Spectral gap of a quantum graph with 13 vertices and 19 wires

The wires are EG, HJ, HM of length 1; AB, AC, BE, BK, CD, DJ, IJ, IK of length 2; AK, BD, BG, CF, CG, EH, FI, FL of length 3. The Hamiltonian is −d²/dx², with ψ continuous and outgoing slopes that add up to zero at each vertex, so λ₁ = 0. Bound the gap λ₂. Which wire's length matters most?

Bounds are rounded outwards (lower ones down, upper ones up). Percentages and ratios come from the printed bounds.

Cutting FL or HM disconnects the graph, so rearrangement compares it only with an interval of the same length 43 (Nicaise): λ₂ ≥ π²/1849 ≥ 0.00533.

From above, take ψ linear on each wire, with A = −2, B = −3, C = 0, D = −1, E = −3, F = 7, G = −3, H = −2, I = 2, J = −1, K = −1, L = 12, M = −2.

wire | ℓ | ∫ψ′² | ∫ψ | ∫ψ²
AB | 2 | 1/2 | −5 | 38/3
AC | 2 | 2 | −2 | 8/3
AK | 3 | 1/3 | −9/2 | 7
BD | 3 | 4/3 | −6 | 13
BE | 2 | 0 | −6 | 18
BG | 3 | 0 | −9 | 27
BK | 2 | 2 | −4 | 26/3
CD | 2 | 1/2 | −1 | 2/3
CF | 3 | 49/3 | 21/2 | 49
CG | 3 | 3 | −9/2 | 9
DJ | 2 | 0 | −2 | 2
EG | 1 | 0 | −3 | 9
EH | 3 | 1/3 | −15/2 | 19
FI | 3 | 25/3 | 27/2 | 67
FL | 3 | 25/3 | 57/2 | 277
HJ | 1 | 1 | −3/2 | 7/3
HM | 1 | 0 | −2 | 4
IJ | 2 | 9/2 | 1 | 2
IK | 2 | 9/2 | 1 | 2
all | 43 | 53 | −7/2 | 532

With its mean removed, λ₂ ≤ 53/(532 − (−7/2)²/43) = 9116/91455 ≤ 0.09968.

On all such functions, ∫ψ′² − 0.096∫ψ² has the diagonal (1.109, 1.783, 1.347, 1.109, 1.641, 0.712, 1.443, 2.173, 1.109, 1.84, 1.109, 0.2373, 0.968) and the off-diagonals −1.016 for ℓ = 1, −0.532 for ℓ = 2 and −0.3813 for ℓ = 3. Of its pivots 1.11, 1.53, 1.05, 0.676, 1.40, 0.498, −0.449, 2.37, 0.966, 1.73, 1.65, 0.018, 0.125, one is negative, so these functions' gap exceeds 0.096. The rest of a general ψ vanishes at the vertices, adds its energy without a cross term, and costs at least π²/9. By Cauchy–Schwarz, 1/λ₂ ≤ 1/0.096 + 9/π², so λ₂ ≥ 0.08827. Dividing the wires into equal elements, the same two arguments give:

length | nodes | lower | upper | width/upper | time
1 | 37 | 0.09148 | 0.09234 | 0.93% | 2 ms
1/2 | 80 | 0.09159 | 0.09182 | 0.25% | 4 ms
1/4 | 166 | 0.091626 | 0.091680 | 0.059% | 20 ms
1/8 | 338 | 0.091633 | 0.091647 | 0.015% | 90 ms

On a wire of length ℓ, a solution of energy k² is fixed by its end values, which allows an exact count. The number of levels below k² is Σ⌊kℓ/π⌋ plus the number of negative Gaussian pivots of the vertex matrix with diagonal Σ cot kℓ and off-diagonals −1/sin kℓ.

Here every kℓ is below π, so only the pivots count.

k | pivots, A to M | count
0.30271 | 3.67, 5.05, 3.47, 2.23, 4.63, 1.63, −1.53, 7.81, 3.18, 5.66, 5.43, 0.041, 0.00096 | 1
0.30272 | 3.67, 5.05, 3.47, 2.23, 4.63, 1.63, −1.53, 7.80, 3.18, 5.66, 5.43, 0.041, −0.0016 | 2

The count alone gives 0.0916333 ≤ λ₂ ≤ 0.0916394, and its lower bound is 17 times the first one.

Shortening a wire cannot lower λ₂. Here each in turn loses a length of 1/2.

wire | trial ψ at its vertices | new λ₂ ≥ | new λ₂ ≤ | change of midpoint
CF | 0, 7 | 0.098709 | 0.098710 | +7.7%
FI | 7, 2 | 0.097222 | 0.097223 | +6.1%
FL | 7, 12 | 0.10285 | 0.10286 | +12%
CG | 0, −3 | 0.092717 | 0.092718 | +1.2%
IJ | 2, −1 | 0.093147 | 0.093148 | +1.6%
IK | 2, −1 | 0.093102 | 0.093103 | +1.6%
AC | −2, 0 | 0.092318 | 0.092319 | +0.74%
BD | −3, −1 | 0.092163 | 0.092165 | +0.58%
BK | −3, −1 | 0.092470 | 0.092472 | +0.91%
AB | −2, −3 | 0.092259 | 0.092260 | +0.68%
AK | −2, −1 | 0.091814 | 0.091816 | +0.19%
CD | 0, −1 | 0.092174 | 0.092176 | +0.59%
EH | −3, −2 | 0.092346 | 0.092347 | +0.77%
HJ | −2, −1 | 0.092585 | 0.092586 | +1.0%
BE | −3, −3 | 0.092345 | 0.092347 | +0.77%
BG | −3, −3 | 0.092313 | 0.092314 | +0.74%
DJ | −1, −1 | 0.091775 | 0.091776 | +0.15%
EG | −3, −3 | 0.092360 | 0.092361 | +0.79%
HM | −2, −2 | 0.091960 | 0.091961 | +0.35%

Among these, the largest rise is 12%, for FL.